A sum of squares for free fermions on an infinite ladder with crossed diagonals

The c are fermion operators, and n = c†c. The number of particles is free. H is the sum of h over all shifts of the site numbers by multiples of 2. Enclose the ground-state energy per cell, e₀, for
  (a) h = −(2c†₁c₂ − 2c†₁c₃ + c†₁c₄ − 2c†₂c₃ + c†₂c₄ + h.c.)
  (b) h = −(c†₁c₂ + c†₁c₃ + c†₁c₄ − 2c†₂c₃ + c†₂c₄ + h.c.)

Bounds are rounded outwards (lower ones down, upper ones up). Percentages come from the rounded numbers as printed.

(a) The aim is to write the energy as a constant plus squares A†A, whose means cannot be negative. H is unchanged by complex conjugation and shifts. Average the ground state over the group that these generate, and write ≃ between operators that then have equal means. Then h ≃ −4c†₁c₂ + 4c†₁c₃ − 2c†₁c₄ + 4c†₂c₃ − 2c†₂c₄. Take
  A₁ = 2c₁ + 2c₂ + 4c₃ − 3c₄
    A₁†A₁ = 4n₁ + 4n₂ + 16n₃ + 9n₄ + (4c†₁c₂ + 8c†₁c₃ − 6c†₁c₄ + 8c†₂c₃ − 6c†₂c₄ − 12c†₃c₄ + h.c.) ≃ 20n₁ + 13n₂ − 16c†₁c₂ + 16c†₁c₃ − 12c†₁c₄ + 16c†₂c₃ − 12c†₂c₄
  A₂ = c†₁ + c†₂ − c†₃
    A₂†A₂ = 3 − n₁ − n₂ − n₃ − (c†₁c₂ − c†₁c₃ − c†₂c₃ + h.c.) ≃ 3 − 2n₁ − n₂ − 2c†₁c₂ + 2c†₁c₃ + 2c†₂c₃
  A₃ = 8c†₁ + 8c†₂ − 6c†₃ + 3c†₄
    A₃†A₃ = 173 − 64n₁ − 64n₂ − 36n₃ − 9n₄ − (64c†₁c₂ − 48c†₁c₃ + 24c†₁c₄ − 48c†₂c₃ + 24c†₂c₄ − 18c†₃c₄ + h.c.) ≃ 173 − 100n₁ − 73n₂ − 92c†₁c₂ + 96c†₁c₃ − 48c†₁c₄ + 96c†₂c₃ − 48c†₂c₄
Let W = 8A₁†A₁ + 32A₂†A₂ + A₃†A₃, and compare it with the energy term by term:
operator | coefficient in W | in 72h
c†₁c₂ | 8·(−16) + 32·(−2) − 92 = −284 | −288
c†₁c₃ | 8·16 + 32·2 + 96 = 288 | 288
c†₁c₄ | 8·(−12) − 48 = −144 | −144
c†₂c₃ | 8·16 + 32·2 + 96 = 288 | 288
c†₂c₄ | 8·(−12) − 48 = −144 | −144
n₁ | 8·20 + 32·(−2) − 100 = −4 | 0
n₂ | 8·13 + 32·(−1) − 73 = −1 | 0
1 | 32·3 + 173 = 269 | 0
So 72h ≃ W − 269 + 4n₁ + n₂ − 4c†₁c₂. As ⟨W⟩ ≥ 0 and products of n's have means in [0, 1] and the other terms in [−½, ½], e₀ ≥ (−269 − 2)/72 = −271/72 ≥ −3.7639.

For an upper bound, take the state (unnormalized; a ket lists its sites' occupations, and its own creation operators stand in the order of those sites), repeated every four sites:
  4|1010⟩ + 5|1001⟩ + 4|0110⟩ + 5|0101⟩ − 5|0011⟩ on sites 1, 2, 3 and 4, with ⟨c†₁c₂⟩ = 41/107, ⟨c†₁c₃⟩ = ⟨c†₂c₃⟩ = −25/107, ⟨c†₁c₄⟩ = ⟨c†₂c₄⟩ = 20/107, ⟨c†₃c₄⟩ = 40/107
The blocks are created one after another. Between two of them, hopping has mean 0, and densities are independent. For two cells, this gives −4·(41/107) + 8·(−25/107) − 4·(20/107) − 4·(40/107) = −604/107 from the hopping. So per cell ⟨h⟩ = −302/107 ≤ −2.8224.

Hence −3.7639 ≤ e₀ ≤ −2.8224, a gap of 33% of the energy that the trial state gains by hopping (2.822 per cell). A ring of 12 sites gives −3.654 (uncertified).

(b) Average as before. Then h ≃ −2c†₁c₂ − 2c†₁c₃ − 2c†₁c₄ + 4c†₂c₃ − 2c†₂c₄. Take
  A₁ = c₁ − 8c₂ − 9c₃ + 8c₄ + 6c₅ + 2c₆
    A₁†A₁ = n₁ + 64n₂ + 81n₃ + 64n₄ + 36n₅ + 4n₆ − (8c†₁c₂ + 9c†₁c₃ − 8c†₁c₄ − 6c†₁c₅ − 2c†₁c₆ − 72c†₂c₃ + 64c†₂c₄ + 48c†₂c₅ + 16c†₂c₆ + 72c†₃c₄ + 54c†₃c₅ + 18c†₃c₆ − 48c†₄c₅ − 16c†₄c₆ − 12c†₅c₆ + h.c.) ≃ 118n₁ + 132n₂ − 136c†₁c₂ − 126c†₁c₃ − 20c†₁c₄ + 12c†₁c₅ + 4c†₁c₆ + 240c†₂c₃ − 96c†₂c₄ − 96c†₂c₅ − 32c†₂c₆
  A₂ = 4c₁ − 5c₄ − 5c₅ + 3c₆
    A₂†A₂ = 16n₁ + 25n₄ + 25n₅ + 9n₆ − (20c†₁c₄ + 20c†₁c₅ − 12c†₁c₆ − 25c†₄c₅ + 15c†₄c₆ + 15c†₅c₆ + h.c.) ≃ 41n₁ + 34n₂ − 30c†₁c₂ − 40c†₁c₄ − 40c†₁c₅ + 24c†₁c₆ + 50c†₂c₃ − 30c†₂c₄
  A₃ = 3c†₁ − 4c†₂ + 9c†₃ + 3c†₄ + 3c†₅ + 5c†₆
    A₃†A₃ = 149 − 9n₁ − 16n₂ − 81n₃ − 9n₄ − 9n₅ − 25n₆ + (12c†₁c₂ − 27c†₁c₃ − 9c†₁c₄ − 9c†₁c₅ − 15c†₁c₆ + 36c†₂c₃ + 12c†₂c₄ + 12c†₂c₅ + 20c†₂c₆ − 27c†₃c₄ − 27c†₃c₅ − 45c†₃c₆ − 9c†₄c₅ − 15c†₄c₆ − 15c†₅c₆ + h.c.) ≃ 149 − 99n₁ − 50n₂ − 60c†₁c₂ − 108c†₁c₃ − 108c†₁c₄ − 18c†₁c₅ − 30c†₁c₆ + 54c†₂c₃ − 6c†₂c₄ + 24c†₂c₅ + 40c†₂c₆
  A₄ = 4c†₁ + 6c†₂ − 2c†₃ + 9c†₄ − 6c†₅
    A₄†A₄ = 173 − 16n₁ − 36n₂ − 4n₃ − 81n₄ − 36n₅ − (24c†₁c₂ − 8c†₁c₃ + 36c†₁c₄ − 24c†₁c₅ − 12c†₂c₃ + 54c†₂c₄ − 36c†₂c₅ − 18c†₃c₄ + 12c†₃c₅ − 54c†₄c₅ + h.c.) ≃ 173 − 56n₁ − 117n₂ − 12c†₁c₂ − 8c†₁c₃ − 72c†₁c₄ + 48c†₁c₅ + 132c†₂c₃ − 108c†₂c₄ + 72c†₂c₅
Let W = A₁†A₁ + A₂†A₂ + A₃†A₃ + A₄†A₄:
operator | in W | in 120h
c†₁c₂ | −136 − 30 − 60 − 12 = −238 | −240
c†₁c₃ | −126 − 108 − 8 = −242 | −240
c†₁c₄ | −20 − 40 − 108 − 72 = −240 | −240
c†₂c₃ | 240 + 50 + 54 + 132 = 476 | 480
c†₂c₄ | −96 − 30 − 6 − 108 = −240 | −240
n₁ | 118 + 41 − 99 − 56 = 4 | 0
c†₁c₅ | 12 − 40 − 18 + 48 = 2 | 0
c†₁c₆ | 4 + 24 − 30 = −2 | 0
n₂ | 132 + 34 − 50 − 117 = −1 | 0
c†₂c₅ | −96 + 24 + 72 = 0 | 0
c†₂c₆ | −32 + 40 = 8 | 0
1 | 149 + 173 = 322 | 0
So 120h ≃ W − 322 − 4n₁ + n₂ − 2c†₁c₂ + 2c†₁c₃ − 2c†₁c₅ + 2c†₁c₆ + 4c†₂c₃ − 8c†₂c₆. Thus e₀ ≥ (−322 − 4 − 1 − 1 − 1 − 1 − 2 − 4)/120 = −14/5 = −2.8.

For an upper bound, take the state, repeated every four sites:
  2|1100⟩ + 6|1010⟩ − 5|1001⟩ − 7|0110⟩ + 6|0101⟩ + 2|0011⟩ on sites 2, 3, 4 and 5, with ⟨c†₂c₃⟩ = ⟨c†₄c₅⟩ = −36/77, ⟨c†₂c₄⟩ = ⟨c†₃c₅⟩ = 2/77, ⟨c†₃c₄⟩ = 12/77
For two cells, this gives 8·(−36/77) − 4·(2/77) − 2·(12/77) = −320/77 from the hopping. So per cell ⟨h⟩ = −160/77 ≤ −2.0779.

Hence −2.8 ≤ e₀ ≤ −2.0779, a gap of 35% of the energy that the trial state gains by hopping (2.078 per cell). A ring of 12 sites gives −2.549.